Stark shift of propionamide at 20 kV/cm

Treat propionamide (SMILES CCC(N)=O), with the dihedral O–C–C–C near 0°, as a rigid rotor with principal axes a, b and c, ignoring nuclear spin and any torsion or inversion (whose tunnelling can average away a component of a real dipole). Its calculated dipole (B3LYP/def2-SVPD) is 0.84 D along the a axis and 3.71 D along the b axis. With no angular momentum about the field, a state is a function of the field's direction n = (x, y, z) in the frame (a, b, c). In GHz, with its rounded rotational constants, a coupling of 0.5034 per D·kV/cm and L = −i n×∇ on the unit sphere,

H = 9.87 L_x² + 3.77 L_y² + 2.82 L_z² − 8.5x − 37.4y.

Bound its lowest eigenvalue E, and how well 20 kV/cm orients the dipole. All claims are about this model, not about experiment.

Bounds, including derived ones and any figure marked "at least", are rounded outwards (lower ones down, upper ones up), and the field term's minimum is rounded down. Gaps and percentages come from the printed bounds.

The field term alone gives E ≥ −38.3538. To use the kinetic energy, take Barta's bound E ≥ min Hψ/ψ with ψ = exp(k·n). The linear part of this local energy is (6.59k_x − 8.5)x + (12.69k_y − 37.4)y, when k_z = 0, and the rest is −9.87(n×k)_x² − 3.77(n×k)_y² − 2.82(n×k)_z². Cancelling the linear part, with k ≈ (1.29, 2.95, 0), proves E ≥ −92.1, worse than before. The better choice k = (0.4, 1.2, 0) has

Hψ/ψ ≈ −5.864x − 22.172y − 4.061x² + 2.707xy − 0.451y² − 14.816z².

Add 14.82(x² + y² + z² − 1), which is zero, and complete the squares:

10.76(x + 0.1258y − 0.2725)² + 14.2(y − 0.7548)² + 0.004z² − 23.708.

Done in exact fractions, this gives E ≥ −23.71.

From above, k = (0.5, 1.7, 0) has |⟨n⟩| = coth 2|k| − 1/(2|k|) = 0.719505, with |k| = 1.77200, and energy (0.719505/1.77200)(3.295·0.5² + 6.345·1.7² − 8.5·0.5 − 37.4·1.7). Hence E ≤ −19.76.

For a convergent ladder, keep the spherical harmonics up to J, and within the rest replace the field term by its minimum, about −38.3538. That lowers H and leaves only shell J + 1 coupled; higher shells lie above 2.82(J + 2)(J + 3) − 38.3538. At J = 0 the coupled levels solve E = −8.5²/[3(−31.76 − E)] − 37.4²/[3(−25.66 − E)], the rest of shell 1 lies at −24.71, and the bound is the least of all these.

J | lower | Ritz (upper) | gap/|E| | time
0 | −39 | 0 | 194% | 7 ms
1 | −28 | −16 | 60% | 4 ms
2 | −20.62 | −19.77 | 4.2% | 6 ms
3 | −20.121 | −20.088 | 0.16% | 5 ms
4 | −20.10739 | −20.10657 | 0.0041% | 10 ms
5 | −20.107143 | −20.107129 | 7.0×10⁻⁵% | 9 ms
6 | −20.107140 | −20.107139 | 5.0×10⁻⁶% | 10 ms

So the exponentials miss E by 18% from below and 1.7% from above, and the ladder passes them at J = 2 and J = 2. Second-order perturbation theory, −(8.5²/6.59 + 37.4²/12.69)/3 = −40.4, is too low by at least 20. Harmonic libration about the field, with quanta 14.71 and 27.09, gives half their sum less 38.3538, or −17.45, too high by at least 2.6. Taken alone, the dipole along a gives [−2.8206, −2.8205] and the dipole along b gives [−19.208, −19.207]; their sum is too low by at least 1.9.

E is concave in the field, and its slope against the relative field is −√(8.5² + 37.4²)⟨cos⟩, for the angle between dipole and field. At 19.8 and 20.2 kV/cm it is at least −19.83027 and −20.38457, against at most −20.10713 midway. So (−19.83027 + 20.10713)/0.01 ≤ √(8.5² + 37.4²)⟨cos⟩ ≤ (−20.10713 + 20.38457)/0.01, and for propionamide ⟨cos⟩ lies in [0.7218, 0.7234]. The last Ritz state has ⟨n⟩ = (0.208, 0.694, 0), uncertified, for a dipole along (0.222, 0.975, 0). The next eigenvalue of this H, 6.59 above E without a field, lies in [−5.708910, −5.708906] by the last row's matrices, which is 14.3982 to 14.3983 above it.

Gaps and ratios use the printed bounds unless stated. Intermediate decimals and uncertified values are each rounded from full precision. The comparisons with E use the table's best bounds, which are tighter than the worked exponentials'.